The saturation field of a spin-½ Heisenberg strip with four sites, one triangle and one hexagon per cell

Each cell n ∈ ℤ has spins aₙ, bₙ, cₙ and dₙ of length ½ (ħ = 1), and

H = H₀ − h Sᶻ_total, with H₀ = Σₙ [aₙ·bₙ + aₙ·dₙ + aₙ·aₙ₊₁ + bₙ·aₙ₊₁ + cₙ·bₙ₊₁ + dₙ·cₙ₊₁].

Bracket h_sat, the least h at which the polarized state is a ground state.

Upper bounds are rounded up.

The polarized state has ⟨H₀⟩ = 1.5 per cell. A magnon (one spin lowered by a step) of momentum k costs an eigenvalue of h + T, where the Hermitian matrix T has

T_aa = −2.5 + cos k, T_bb = −1.5, T_cc = −1, T_dd = −1, T_ab = 0.5 (1 + e^(−ik)), T_ac = 0, T_ad = 0.5, T_bc = 0.5 e^(−ik), T_bd = 0, T_cd = 0.5 e^(−ik).

With u = cos k, det(h + T) = h⁴ + uh³ − 6h³ − 4uh² + 11.5h² + 4.5uh − 8h − 0.5u³ − 0.25u² − 0.875u + 1.625. This is h(h − 1)(h² − 4h + 3.5) at k = 0 and h⁴ − 7h³ + 15.5h² − 12.5h + 2.75 at k = π. Over all k, the largest root in h occurs at k = π. Below it a magnon lowers the energy, so h_sat ≥ h₁ ≈ 3.600029.

For each spin let ν = ½ − Sᶻ and β = S⁺. Then, summing the quadratic form over sites, H = const + β†(h + T)β + V, with

V = Σₙ [ν(aₙ)ν(bₙ) + ν(aₙ)ν(dₙ) + ν(aₙ)ν(aₙ₊₁) + ν(bₙ)ν(aₙ₊₁) + ν(cₙ)ν(bₙ₊₁) + ν(dₙ)ν(cₙ₊₁)].

Every part is nonnegative at h₁, so h_sat = h₁ exactly.

For comparison, H is the sum of the translates of

K = (1/2) (a₁·b₁ + a₂·b₂) + a₁·d₁ + a₁·a₂ + b₁·a₂ + c₁·b₂ + d₁·c₂ − h[(1/2) (aᶻ₁ + aᶻ₂ + bᶻ₁ + bᶻ₂ + cᶻ₁ + cᶻ₂) + dᶻ₁],

whose polarized state lies below all its states with 1, 2, 3 and 4 magnons beyond h ≈ 3.733, 2.899, 2.399 and 1.939 respectively (no larger number needs more than the highest of these), so h_sat ≤ 3.733. Adding to K the best terms that cancel between translates gives 3.60003.

With coupling g on dₙ·cₙ₊₁, the cluster c₁…c₃ confirms each h₁ as h_sat to 0.00001:

g | h₁ | reached at
−1 | 3.5714 | k = π
0.25 | 3.5846 | k = π
0.5 | 3.5888 | k = π
1.5 | (5 + √5)/2 ≈ 3.6180 | k = π
2 | 3.6507 | k = π
3 | 3.8933 | k = π